13 repelling beads joined by 18 springs

Classical beads a to m move in three dimensions. Each of the springs ab, bc, bh, bm, cd, cl, de, dl, ef, eg, em, gh, gi, hi, ij, jk, jl, jm has the energy r²/2, and each of the 78 pairs of beads adds 1/r², r being their distance. Springs can cross. Enclose the lowest energy E₀.

Bounds are rounded outwards (lower ones down, upper ones up), the best c down, and energies in other dimensions up. Unless stated otherwise, gaps come from the printed bounds, and shares of the gap are rounded so that they add up.

For any w > 0, 1/r² ≥ m(w) − wr²/2 with m = √(2w), and equality at w = 2/r⁴. Giving each pair a weight w leaves Σ m(w) plus a quadratic form in the positions, with the matrix Ω = L − L(w), where L is the springs' graph Laplacian and L(w) that of the weights. So Ω ⪰ 0 proves E₀ ≥ Σ m(w).

Equal weights. The degrees are 1, 4, 3, 3, 4, 1, 3, 3, 3, 4, 1, 3, 3, and det(λ − L) = λ(λ − 1)²(λ − 4)²(λ² − 8λ + 13)(λ³ − 9λ² + 21λ − 10)². Its lowest nonzero root, 0.6385, must cover the eigenvalue 13w of L(w), so w = 0.04911 (rounded down) and E₀ ≥ 24.44.

Paths. There are 18, 33, 24, 3 pairs at graph distances D = 1, 2, 3, 4. Try w = c/D⁴. By Cauchy–Schwarz a pair's r² is at most D times the sum of r² along a shortest path, so it loads each spring there by c/D³, shared equally among such paths. The loads, divided by c, are
bm em jm: 1 + 5/8 + 4/27 + 2/64 = 1.8044
bc bh de eg ij jl: 1 + 5/8 + 4/27 = 1.7731
ab ef jk: 1 + 3/8 + 6/27 + 2/64 = 1.6285
cd cl dl gh gi hi: 1 + 2/8 + 3/27 = 1.3611
Loads up to 1 keep Ω ⪰ 0, so c ≈ 0.5542. The unrounded c gives m ≈ 1.0528, 0.2632, 0.1170, 0.0658 and E₀ ≥ 30.64. Testing Ω directly allows c = 0.6821, for 33.99.

Free weights. E is convex in the Gram matrix of the beads, so its minimum in 12 dimensions is easy to find, and its unrounded distances give the best w, here rounded down.
pairs | D | r | w | m | r in 3D
ab ef jk | 1 | 1.379 | 0.552 | 1.0507 | 1.37
bc bh de eg ij jl | 1 | 1.496 | 0.399 | 0.8933 | 1.55
bm em jm | 1 | 1.477 | 0.42 | 0.9165 | 1.37
cd cl dl gh gi hi | 1 | 1.302 | 0.696 | 1.1798 | 1.32
ac ah df fg ik kl | 2 | 2.455 | 0.055 | 0.3317 | 2.44
am fm km | 2 | 2.689 | 0.0382 | 0.2764 | 2.74
bd bg bi bl ce cj dj eh ei el gj hj | 2 | 2.285 | 0.0733 | 0.3829 | 2.35
be bj ej | 2 | 2.293 | 0.0723 | 0.3803 | 2.37
ch dg il | 2 | 2.525 | 0.0491 | 0.3134 | 2.85
cm dm gm hm im lm | 2 | 1.909 | 0.15 | 0.5477 | 1.62
ad ag ai al cf ck dk fh fi fl gk hk | 3 | 3.470 | 0.0137 | 0.1655 | 3.50
ae aj bf bk ek fj | 3 | 3.535 | 0.0128 | 0.1600 | 3.63
cg ci dh di gl hl | 3 | 2.841 | 0.0306 | 0.2474 | 3.14
af ak fk | 4 | 4.620 | 0.00439 | 0.0937 | 4.75
Ω has the diagonal 0.211, 1.767, 0.72, 0.72, 1.767, 0.211, 0.72, 0.72, 0.72, 1.767, 0.211, 0.72, 0.725, and exact elimination finds only the positive pivots 0.211, 0.814, 0.417, 0.560, 1.20, 0.07, 0.103, 0.02, 0.07, 0.07, 0.002, 0.003. So E₀ ≥ 35.83. Weights of 14 digits (0.01 s) give 35.85, and with the best of 150 descents in 3D,
35.85 ≤ E₀ ≤ 36.16.

Relative to the upper bound, the gap is 32% with equal weights, 15% with paths, 6.0% with the best c and 0.86% with free weights. The relaxed optimum spans 4 dimensions (numerically), with Σx² = 15.0, 15.0, 9.57, 2.38 along its principal axes. The trial has Σx² = 15.9, 15.9, 12.2. Of the gap, from unrounded values, 0.2% is the quadratic form Ω, and the tangents lose 99.8%, led by the rows of cm (61.1%), bm (10.3%) and cg (9.8%). The best energies found in 1D (77.42) and in 2D (40.11) obey the same bound.